Effective mass along ∇z from the ground state's density, in a tetragonal lattice with space group P4nc

In the infinite continuum, H = −∇² + (∇²√ρ)/√ρ has ground state √ρ, where

ρ = 1 − 0.2 C₁ + 0.6 C₂ + 0.2 C₃
C₁ = cos x cos z + cos y cos z
C₂ = sin 2z
C₃ = sin 2x sin y − sin x sin 2y

The coordinates are the phases of the reciprocal basis vectors, in which ∇² = ∂x² + ∂y² + 0.75∂z². For small k along ∇z the lowest band is φ|k|². Bound φ = m/m*, which is also a mean-field condensate's superfluid fraction at this density.

Bounds and percentage ranges are rounded outwards (lower limits down, upper ones up). Percentages come from the printed numbers.

For periodic u, the state √ρ exp(iκ(z + u)) has energy κ²J, where J = ⟨ρ|∇(z + u)|²⟩ is a mean over the cell. The best u is exact to order κ², so φ = min J/0.75. Subdividing the cell proves 0.06 ≤ ρ ≤ 1.94, so φ ≥ 0.06. By Cauchy–Schwarz, any conserved current also gives a lower bound. A uniform one gives φ ≥ 1/⟨1/ρ⟩ ≥ 0.67, and straight streamlines (Leggett) the mean of each line's harmonic mean, φ ≥ 0.73. At fixed z, ρ averages to 1 + 0.6 sin 2z, so the best u(z) gives the harmonic mean of that, φ ≤ 0.81.

Any u has a residual r = ∇·ρ∇(z + u), and correcting it would lower J by exactly ⟨r (−∇·ρ∇)⁻¹ r⟩. Replacing ρ there by its extremes puts the minimum between J − R/0.06 and J − R/1.94, where R = ⟨r (−∇²)⁻¹ r⟩. These ten waves are needed, with −∇²f = tf:

wave | t | mean square
f₁ = cos x sin z + cos y sin z | 1.75 | 1/2
f₂ = cos 2z | 3 | 1/2
f₃ = cos x cos z + cos y cos z | 1.75 | 1/2
f₄ = sin 2z | 3 | 1/2
f₅ = cos x cos y sin 2z | 5 | 1/8
f₆ = cos 2x sin 2z + cos 2y sin 2z | 7 | 1/2
f₇ = cos x cos 3z + cos y cos 3z | 7.75 | 1/2
f₈ = sin 2x sin y cos 2z − sin x sin 2y cos 2z | 8 | 1/4
f₉ = sin 3x sin y sin z − sin x sin 3y sin z | 10.75 | 1/4
f₁₀ = sin 4z | 12 | 1/2

∇z·∇C₁ = −0.75 f₁, ∇z·∇C₂ = 1.5 f₂ and ∇z·∇C₃ = 0. So u = 0 has r = 0.15 f₁ + 0.9 f₂ and R = 0.15²×(1/2)/1.75 + 0.9²×(1/2)/3 ≈ 0.1414, giving −2.15 ≤ φ ≤ 0.91, which gains nothing from below. Next vary u in f₁ and f₂.

−∇·(C₁∇f₁) = (3/4) f₄ + (5/2) f₅ + (7/8) f₆
−∇·(C₂∇f₁) = (1/8) f₃ − (13/8) f₇
−∇·(C₃∇f₁) = (15/8) f₉
−∇·(C₁∇f₂) = (3/4) f₃ + (9/4) f₇
−∇·(C₂∇f₂) = 3 f₁₀
−∇·(C₃∇f₂) = 3 f₈

With coefficients c₁ and c₂, J = 0.75 − 0.15 c₁ − 0.9 c₂ + 0.875 c₁² + 1.5 c₂². Near its minimum, u = 0.09 f₁ + 0.3 f₂ has J ≈ 0.6086 and
r = −0.0075 f₁ + 0.03825 f₃ + 0.0135 f₄ + 0.045 f₅ + 0.01575 f₆ + 0.22275 f₇ − 0.18 f₈ − 0.03375 f₉ − 0.54 f₁₀.
Then R ≈ 0.0169 (its largest parts being 72% from f₁₀, 19% from f₇ and 6.0% from f₈), so 0.43 ≤ φ ≤ 0.80. The best u has the symmetry of ∇z·∇ρ, and all such waves up to a cutoff give:

symmetrized waves in u | J/0.75 ≤ | φ ≥ | φ ≤ | width/(1 − φ) | time
5 with t ≤ 3 | 0.82 | 0.44 | 0.80 | 162% | 1 ms
13 with t ≤ 7 | 0.82 | 0.44 | 0.80 | 162% | 0.9 ms
32 with t ≤ 13 | 0.786 | 0.711 | 0.784 | 33% | 1 ms
74 with t ≤ 23.75 | 0.783 | 0.736 | 0.782 | 21% | 6 ms
165 with t ≤ 41 | 0.7788 | 0.7691 | 0.7785 | 4.2% | 7 ms
368 with t ≤ 70.75 | 0.7779 | 0.7756 | 0.7778 | 0.99% | 18 ms

So 1.2856 ≤ m*/m ≤ 1.2894. The table's percentages take 1 − φ as 0.2222. Second order in ρ − 1 gives 1 − 0.1414/0.75, which is provably too high, by 15% to 16% of 1 − φ. Along ∇x, φ lies in [0.981, 0.982], so that direction is lighter.

Changing the modulation gives:

ρ | second order | certified φ
1 − 0.1 C₁ + 0.3 C₂ + 0.1 C₃ | 0.953 | [0.951, 0.952]
1 + 0.6 C₂ + 0.2 C₃ | 0.820 | [0.796, 0.797]
1 − 0.2 C₁ + 0.2 C₃ | 0.991 | [0.991, 0.992]
1 − 0.2 C₁ + 0.6 C₂ | 0.811 | [0.781, 0.782]